At which order in the interaction does each density-matrix bound fail? Singlet p-benzyne (C₆H₄), (8e, 8o)

The model geometry, chosen for the singlet, is planar D2h, with these bond lengths in Å: C1–C2, C1–C6, C3–C4, C4–C5 1.34; C2–C3, C5–C6 1.45; C2–H1, C3–H2, C5–H3, C6–H4 1.08. Angles: C6–C1–C2 124°, H1–C2–C1 126°. H is the Coulomb Hamiltonian of 8 electrons in the 8 active orbitals of a ¹Ag CASSCF/cc-pVDZ solution, with 16 inner orbitals (5 ag, 3 b₃g, 4 b₁u, 4 b₂u) kept full. The orbitals listed are the canonical Hartree–Fock orbitals of this H. This finite model is defined by its integrals in double precision, and its lower bounds say nothing about the continuum.

Orbitals (D2h labels; main atomic weights):
1 (b₃u): π(C–C); C2/C3/C5/C6 2p 66%, C1/C4 2p 34%
2 (b₂g): π(C–C); C1/C4 2p 62%, C2/C3/C5/C6 2p 38%
3 (b₁g): π(C2–C3, C5–C6); C2/C3/C5/C6 2p 99%
4 (b₁u): nonbonding; C1/C4 2p 79%, C1/C4 2s 15%
5 (ag): nonbonding; C1/C4 2p 71%, C1/C4 2s 16%
6 (au): π*(C2–C3, C5–C6); C2/C3/C5/C6 2p 99%
7 (b₃u): π*(C–C); C1/C4 2p 65%, C2/C3/C5/C6 2p 34%
8 (b₂g): π*(C–C); C2/C3/C5/C6 2p 62%, C1/C4 2p 38%

The determinant Φ with occupations |22220000⟩ lies at −229.2588 hartree. E is H's lowest singlet eigenvalue, in millihartree (mEh) from there, and −E will be called the correlation energy. Now let F be Φ's Fock operator and H(λ) = F + λ(H − F), with integrals again in double precision. E(λ) is its lowest singlet eigenvalue minus ⟨Φ|H(λ)|Φ⟩. How do the lower bounds on E(λ)/λ² depend on λ?

Energy bounds are rounded outwards (lower ones down, upper ones up). The gaps and percentages that follow come from the printed numbers.

⟨H⟩ is linear in the one- and two-electron density matrices (the moments), so its minimum under conditions that every state obeys is a lower bound, here certified in interval arithmetic. The minimizing moments are called the optimum. With annihilators a, occupations n = a†a and their total N, ⟨B†B⟩ ≥ 0 for any linear combination B of monomials aa (D), a†a† (Q) or a†a (G). For aaa (T1) or a†aa (T2), the three-electron terms cancel in ⟨B†B + BB†⟩ ≥ 0. The moments are spin-invariant, and obey the sum rules ⟨X(N − 8)⟩ = ⟨XS_z⟩ = 0 for X = 1 or a†a.

The orbital energies are −519, −358, −339, −262, −24, 145, 206, 441 mEh. As λ → 0, E/λ² tends to the MP2 energy. In it, moving electrons i,j → a,b gives −c(x² + y² − xy)/Δ, with the repulsion integrals x = (i,a|j,b) and y = (i,b|j,a), the rise Δ in orbital energies, and c = 1, 2 or 4 orderings of the indices. The largest terms are:
4,4 → 5,5: (4,5|4,5) = 207, so −207²/476 = −90.0
2,4 → 5,7: (2,5|4,7) = 13 and (2,7|4,5) = 95, so −4×(13² + 95² − 13×95)/802 = −39.7
3,4 → 5,6: (3,5|4,6) = 0 and (3,6|4,5) = −53, so −4×(0² + 53² − 0×53)/722 = −15.6
2,3 → 6,7: (2,6|3,7) = 45 and (2,7|3,6) = −14, so −4×(45² + 14² + 45×14)/1048 = −10.9
3,3 → 6,6: (3,6|3,6) = 80, so −80²/968 = −6.6
2,2 → 7,7: (2,7|2,7) = 73, so −73²/1128 = −4.7
1,2 → 7,8: (1,7|2,8) = −45 and (1,8|2,7) = −36, so −4×(45² + 36² − 45×36)/1524 = −4.5
From unrounded integrals, all terms add up to −190.73 (uncertified).

Bounds on E/λ², from above by the numerically exact full-CI state Ψ, with each gap as a share of that correlation energy. Pauli caps each spin orbital at one electron, and – was not solved. At λ = 2, the lowest state is no longer one that resembles Φ.
λ | weight of Φ | upper | D+Pauli | DQ | DG | DQG | DQG+T1 | DQG+T1+T2
1/32 | 0.99970 | −191.46 | −44038 (22901%) | −689 (260%) | −215.6 (13%) | −211.6 (11%) | −195.65 (2.2%) | –
1/16 | 0.99880 | −192.22 | −22503 (11607%) | −692 (260%) | −216.7 (13%) | −212.6 (11%) | −196.48 (2.2%) | –
1/8 | 0.9951 | −193.8223 | −11748 (5961%) | −700 (261%) | −218.9 (13%) | −214.9 (11%) | −198.34 (2.3%) | −193.8490 (0.014%)
1/4 | 0.9793 | −197.3139 | −6414 (3151%) | −720 (265%) | −224.0 (14%) | −219.9 (11%) | −202.75 (2.8%) | −197.4427 (0.065%)
1/2 | 0.9096 | −205.542 | −4168 (1928%) | −777 (278%) | −235.7 (15%) | −231.2 (12%) | −213.74 (4.0%) | −206.141 (0.29%)
1 | 0.602 | −229.769 | −2859 (1144%) | −1778 (674%) | −259.3 (13%) | −254.8 (11%) | −240.42 (4.6%) | −231.628 (0.81%)
2 | 0.001 | −336.057 | −1809 (438%) | −1451 (332%) | −342.61 (1.9%) | −341.95 (1.8%) | −337.292 (0.37%) | −336.512 (0.14%)
−1/2 | 0.9365 | −182.531 | −6358 (3383%) | −764 (319%) | −208.3 (14%) | −205.1 (12%) | −191.13 (4.7%) | −183.085 (0.30%)
−1 | 0.762 | −182.66 | −4055 (2120%) | −2314 (1167%) | −218.7 (20%) | −216.7 (19%) | −200.49 (9.8%) | −186.01 (1.8%)
seconds at λ = 1 | – | – | 0.02 | 0.03 | 0.05 | 0.06 | 0.1 | 0.6

If a gap in E goes as λᵖ, then doubling λ multiplies the gap in E/λ² by 2ᵖ⁻².
conditions | λ | p
D+Pauli | 1/32 to 1/16 | 2 + log₂(22310.78/43846.54) = 1.0
DQ | 1/32 to 1/16 | 2 + log₂(499.78/497.54) = 2.0
DG | 1/32 to 1/16 | 2 + log₂(24.48/24.14) = 2.0
DQG | 1/32 to 1/16 | 2 + log₂(20.38/20.14) = 2.0
DQG+T1 | 1/32 to 1/16 | 2 + log₂(4.26/4.19) = 2.0
DQG+T1+T2 | 1/8 to 1/4 | 2 + log₂(0.1288/0.0267) = 4.3
To judge by these couplings: D+Pauli fails already at first order; DQ, DG, DQG and DQG+T1 get the second-order (MP2) term wrong; DQG+T1+T2 has an error that falls much faster than λ².

An eigenvalue is the least value of a condition's mean square over B with coefficients of norm 1. These are uncertified, like the moments below (– if above −10⁻⁵).
λ | 1/8 | 1/4 | 1/2 | 1 | 2 | −1/2 | −1
G at the DQ optimum | −0.070 | −0.25 | −0.83 | −3.0 | −3.0 | −0.75 | −3.0
T1 at the DQG optimum | −0.00037 | −0.0015 | −0.0063 | −0.025 | −0.17 | −0.0035 | −0.016
T2 at the DQG optimum | −0.00054 | −0.0022 | −0.0095 | −0.052 | −0.24 | −0.0064 | −0.040

At λ = 1/4, the DQ optimum violates G, for example on orbitals 6 [π*(C2–C3, C5–C6)] and 7 [π*(C–C)]. Take B₁ = a†₆↑a₇↑ and B₂ = a†₇↓a₆↓.
rounded mean of | Ψ | DQ
B₁†B₁ = (1−n₆↑)n₇↑ = n₇↑ − n₆↑n₇↑ | 0.002 | 0.000
B₂†B₂ = n₆↓(1−n₇↓) = n₆↓ − n₆↓n₇↓ | 0.002 | 0.000
B₁†B₂ = a†₇↑a₆↑a†₇↓a₆↓ = a†₇↑a†₇↓a₆↓a₆↑ | 0.001 | 0.022
In the last column B₁ has a mean square of about zero, which by Cauchy–Schwarz leaves no room for such a cross term. For B = B₁ − B₂, ⟨B†B⟩ = 0.000 + 0.000 − 2×0.022 = −0.044, against 0.002 in Ψ.

At λ = 1/4, the DQG optimum violates T1, for example on orbitals 2 [π(C–C)], 3 [π(C2–C3, C5–C6)], 6 [π*(C2–C3, C5–C6)] and 7 [π*(C–C)]. Take B₁ = a₆↓a₆↑a₂↑ and B₂ = a₇↑a₆↓a₃↑ (braces are anticommutators).
rounded mean of | Ψ | DQG
{B₁†, B₁} = n₂↑n₆↑n₆↓ + (1−n₂↑)(1−n₆↑)(1−n₆↓) = 1 − n₂↑ − n₆↑ − n₆↓ + n₂↑n₆↑ + n₂↑n₆↓ + n₆↑n₆↓ | 0.0023 | 0.0019
{B₂†, B₂} = n₃↑n₆↓n₇↑ + (1−n₃↑)(1−n₆↓)(1−n₇↑) | 0.0006 | −0.0001
{B₁†, B₂} = −[n₆↓ + (1−n₆↓)]a†₂↑a†₆↑a₇↑a₃↑ = −a†₂↑a†₆↑a₇↑a₃↑ | −0.0008 | −0.0009
The last column's −0.0001 for B₂ is already impossible, and the cross term makes it worse. For B = B₁ + 2B₂, ⟨B†B + BB†⟩ = 0.0019 − 4×0.0001 − 4×0.0009 = −0.0021, against 0.0015 in Ψ.

At λ = 1/4, the DQG optimum violates T2, for example on orbitals 3 [π(C2–C3, C5–C6)], 4, 5 [nonbonding] and 6 [π*(C2–C3, C5–C6)]. Take B₁ = a†₆↓a₆↑a₅↑ and B₂ = a†₄↓a₆↑a₃↑.
rounded mean of | Ψ | DQG
{B₁†, B₁} = n₅↑n₆↑(1−n₆↓) + (1−n₅↑)(1−n₆↑)n₆↓ = n₆↓ + n₅↑n₆↑ − n₅↑n₆↓ − n₆↑n₆↓ | 0.0009 | 0.0001
{B₂†, B₂} = n₃↑(1−n₄↓)n₆↑ + (1−n₃↑)n₄↓(1−n₆↑) | 0.0004 | −0.0001
{B₁†, B₂} = [n₆↑ + (1−n₆↑)]a†₄↓a†₅↑a₆↓a₃↑ = a†₄↓a†₅↑a₆↓a₃↑ | 0.0000 | 0.0004
The last column's −0.0001 for B₂ is already impossible, and the cross term makes it worse. For B = B₁ − B₂, ⟨B†B + BB†⟩ = 0.0001 − 0.0001 − 2×0.0004 = −0.0008, against 0.0013 in Ψ.

At λ = 2, the DQ optimum violates G, for example on orbitals 3 [π(C2–C3, C5–C6)] and 6 [π*(C2–C3, C5–C6)]. For B = a†₆↑a₃↑, B†B = n₃↑(1−n₆↑) = n₃↑ − n₃↑n₆↑ has the mean 0.263 in Ψ, but −1.000 in that optimum.

At λ = −1, the DG optimum violates Q, for example on orbitals 4, 5 [nonbonding]. For B = a†₄↑a†₅↑, B†B = (1−n₄↑)(1−n₅↑) = 1 − n₄↑ − n₅↑ + n₄↑n₅↑ has the mean 0.0002 in Ψ, but −0.0016 in that optimum.

The DQ gap is 52 times the DG gap with repulsion (λ = 1), and 59 times it with attraction (λ = −1).